Exactly solvable pieces for the spin-1/2 Heisenberg model on a planar tiling (3³; 3⁶; 3⁸), J = (1/2, −1/2, 1)

Spins 1/2 sit on an infinite planar tiling with the polygons (3³; 3⁶; 3⁸) around its vertices. Its 2D cell has six sites (A1 to A3, B, C1, C2), and A2(1,−1) is A2 shifted by (1,−1) cells. Each cell's 18 bonds form three symmetry classes:
class 1, J₁ = 1/2: A1–A2, A1–A2(1,−1), A1–A3, A1–A3(0,−1), A2–A3, A2–A3(−1,0) (making a connected net)
class 2, J₂ = −1/2: A1–C1(0,−1), A1–C2, A2–C1(−1,0), A2–C2, A3–C1, A3–C2 (making a connected net)
class 3, J₃ = 1: A1–B, A1–B(1,0), A2–B, A2–B(0,1), A3–B(1,0), A3–B(0,1) (making a connected net)
H = Σ J Sᵢ·Sⱼ counts each bond once, with ħ = 1. Bound the ground-state energy per site, e.

Decimal bounds are rounded outwards (lower ones down, upper ones up). Gaps and percentages come from the printed numbers.

Let cₖ be the mean of ⟨S·S⟩ over class k. The classes have 1, 1 and 1 bonds per site, so e = (1/2)c₁ − (1/2)c₂ + c₃. An operator inequality on a small piece, averaged over its symmetry copies, constrains c₁, c₂ and c₃ in any state. Minimizing e under such constraints gives a lower bound. A piece's sites are numbered as listed, and a sum of spins shares its letter with its quantum number.

Single bonds allow −3/4 ≤ c₁, c₂, c₃ ≤ 1/4, so e ≥ −5/4, with the optimum c = (−3/4, 1/4, −3/4).

Stars.
(a) On the six-arm star {B, A1, A2, A1(−1,0), A2(0,−1), A3(−1,0), A3(0,−1)}, K = S₂+…+S₇ and T = S₁+K give S₁·K = (1/2)T(T+1) − (1/2)K(K+1) − 3/8, with minimum −2 at (K, T) = (3, 5/2) (next −3/2 at (2, 3/2), then −1 at (1, 1/2)). Its six bonds of class 3 give 6c₃ ≥ −2, which the last optimum's −9/2 violates.
(b) The six-arm star {A1, A2, A3, B, A3(0,−1), B(1,0), A2(1,−1)} has the levels of (a). Its bonds 1–2, 1–3, 1–5, 1–7 (class 1) and 1–4, 1–6 (class 3) give 4c₁ + 2c₃ ≥ −2, which the last optimum's −9/2 violates.
By c₂ ≤ 1/4, (a) and (b), e = (1/2)(−c₂) + (1/8)(6c₃) + (1/8)(4c₁ + 2c₃) ≥ −1/8 − 1/4 − 1/4 = −5/8, now at c = (−1/3, 1/4, −1/3).

Simplices.
(c) On the triangle {A1, A2, B}, T = S₁+S₂+S₃ gives S₁·S₂ + S₁·S₃ + S₂·S₃ = (1/2)T(T+1) − 9/8, with minimum −3/4 at T = 1/2 (next 3/4 at 3/2). Its bonds 1–2 (class 1) and 1–3, 2–3 (class 3) give c₁ + 2c₃ ≥ −3/4, which the last optimum's −1 violates.
By c₂ ≤ 1/4 and (c), e = (1/2)(−c₂) + (1/2)(c₁ + 2c₃) ≥ −1/8 − 3/8 = −1/2, now at c = (−1/4, 1/4, −1/4).

Complete multipartite pieces gain nothing, as c = (−1/4, 1/4, −1/4) still satisfies all 4 inequalities kept for these pieces, which aren't listed here.

Pieces with weighted inner bonds.
(d) On the tetrahedron {C1, A3, A1(0,1), A2(1,0)}, K = S₂+S₃+S₄ and T = S₁+K give −3S₁·K + S₂·S₃ + S₂·S₄ + S₃·S₄ = −(3/2)T(T+1) + 2K(K+1), with minimum −3/2 at (K, T) = (1/2, 1) and (3/2, 2) (next 3/2 at (1/2, 0), then 9/2 at (3/2, 1)). Its bonds 2–3, 2–4, 3–4 (class 1) and 1–2, 1–3, 1–4 (class 2), counted with their weights, give 3c₁ − 9c₂ ≥ −3/2, which the last optimum's −3 violates.
(e) On the three-triangle windmill {B, A1, A3(0,−1), A2, A3(−1,0), A1(−1,0), A2(0,−1)}, K = S₂+S₃, L = S₄+S₅, M = S₆+S₇, N = K+L+M and T = S₁+N give 2S₁·N + S₆·S₇ + S₄·S₅ + S₂·S₃ = T(T+1) − N(N+1) + (1/2)M(M+1) + (1/2)L(L+1) + (1/2)K(K+1) − 3, with minimum −13/4 at (K, L, M, N, T) = (0, 0, 1, 1, 1/2), (0, 1, 1, 2, 3/2) and (1, 1, 1, 3, 5/2) (next −9/4), up to swapping like groups of sites. Its bonds 2–3, 4–5, 6–7 (class 1) and 1–2, 1–3, 1–4, 1–5, 1–6, 1–7 (class 3), counted with their weights, give 3c₁ + 12c₃ ≥ −13/4, which the last optimum's −15/4 violates.
(f) The three-triangle windmill {A1, A2, B, A3, B(1,0), A3(0,−1), A2(1,−1)} has the levels of (e). Its bonds 1–2, 1–4, 1–6, 1–7, 6–7 (class 1) and 1–3, 1–5, 2–3, 4–5 (class 3), counted with their weights, give 9c₁ + 6c₃ ≥ −13/4, which the last optimum's −15/4 violates.
By (d), (e) and (f), e = (1/18)(3c₁ − 9c₂) + (7/90)(3c₁ + 12c₃) + (1/90)(9c₁ + 6c₃) ≥ −1/12 − 91/360 − 13/360 = −67/180, now at c = (−13/60, 17/180, −13/60).

Trial states give upper bounds.
Put B down and A1, A2, A3, C1 and C2 up in every cell. Then 0 of 6, 0 of 6 and 6 of 6 bonds are antiparallel, so c = (1/4, 1/4, −1/4) and e ≤ −1/4 = −0.25.
On each antiparallel bond, with i up and j down, now apply exp(−2iθ SˣᵢSʸⱼ), and write s = sin θ, u = cos θ. These gates commute, and a partner of spin S shortens a site's mean spin by u^(2S). Summing 2S over a site's partners gives m = 2 (A1, A2, A3), 6 (B) and 0 (C1, C2). With g = uᵐ⁻¹, a gated bond's ⟨S·S⟩ is multiplied by gᵢgⱼ + s(gᵢ + gⱼ), and any other's by u^(2S) for each partner that its ends don't share:
  c₁ = (1/4)u²
  c₂ = (1/4)u²
  c₃ = −(1/4)u⁶ − (1/4)su − (1/4)su⁵
At s = 0.27, c ≈ (0.23178, 0.23178, −0.32007) and e ≤ −0.3200.

Each row keeps the pieces above it, except in the last column. Gaps run from the exact fractions above to the −0.3200 of the gated state, relative to its magnitude.
pieces added | inequalities kept for these pieces (the strongest for each left side) | e ≥ | gap | e ≥ from these and single bonds
single bonds | 6 | −1.2500 | 291% | −1.2500
stars | 18 | −0.6250 | 95% | −0.6250
simplices | 4 | −0.5000 | 56% | −0.5000
complete multipartite pieces | 4 | −0.5000 | 56% | −1.0000
pieces with weighted inner bonds | 112 | −0.3723 | 16% | −0.3723
The last column also rests on:
  2c₁ + 2c₃ ≥ −2, from equal weights on the square {A1, A2, A3, B} (opposite corners first)
  for complete multipartite pieces, e = (1/2)(−c₂) + (1/2)c₃ + (1/4)(2c₁ + 2c₃) ≥ −1/8 − 3/8 − 1/2 = −1
Of the inequalities kept in all rows together, 131 aren't printed above, as no bound in the table needs them.

So −0.3723 ≤ e ≤ −0.3200. The gated state leaves slack 0.1093 in (d), 0.1045 in (e) and 3.4156 in (f). Multiplied by 1/18, 7/90 and 1/90, that is 12%, 16% and 73% of the gap of 0.0523 (101% in all, owing to rounding). With e ≤ −0.3200, single bonds and the lettered inequalities force c₁ ≥ −0.262; c₂ ≥ −0.010; −0.334 ≤ c₃ ≤ −0.149.

Varying J₂ alone needs no new inequality. The bound is then a broken line:
J₂ | optimal c | e ≥
−2 to −3/4 | (1/4, 1/4, −1/3) | −5/24 + (1/4)J₂
−3/4 to 0 | (−13/60, 17/180, −13/60) | −13/40 + (17/180)J₂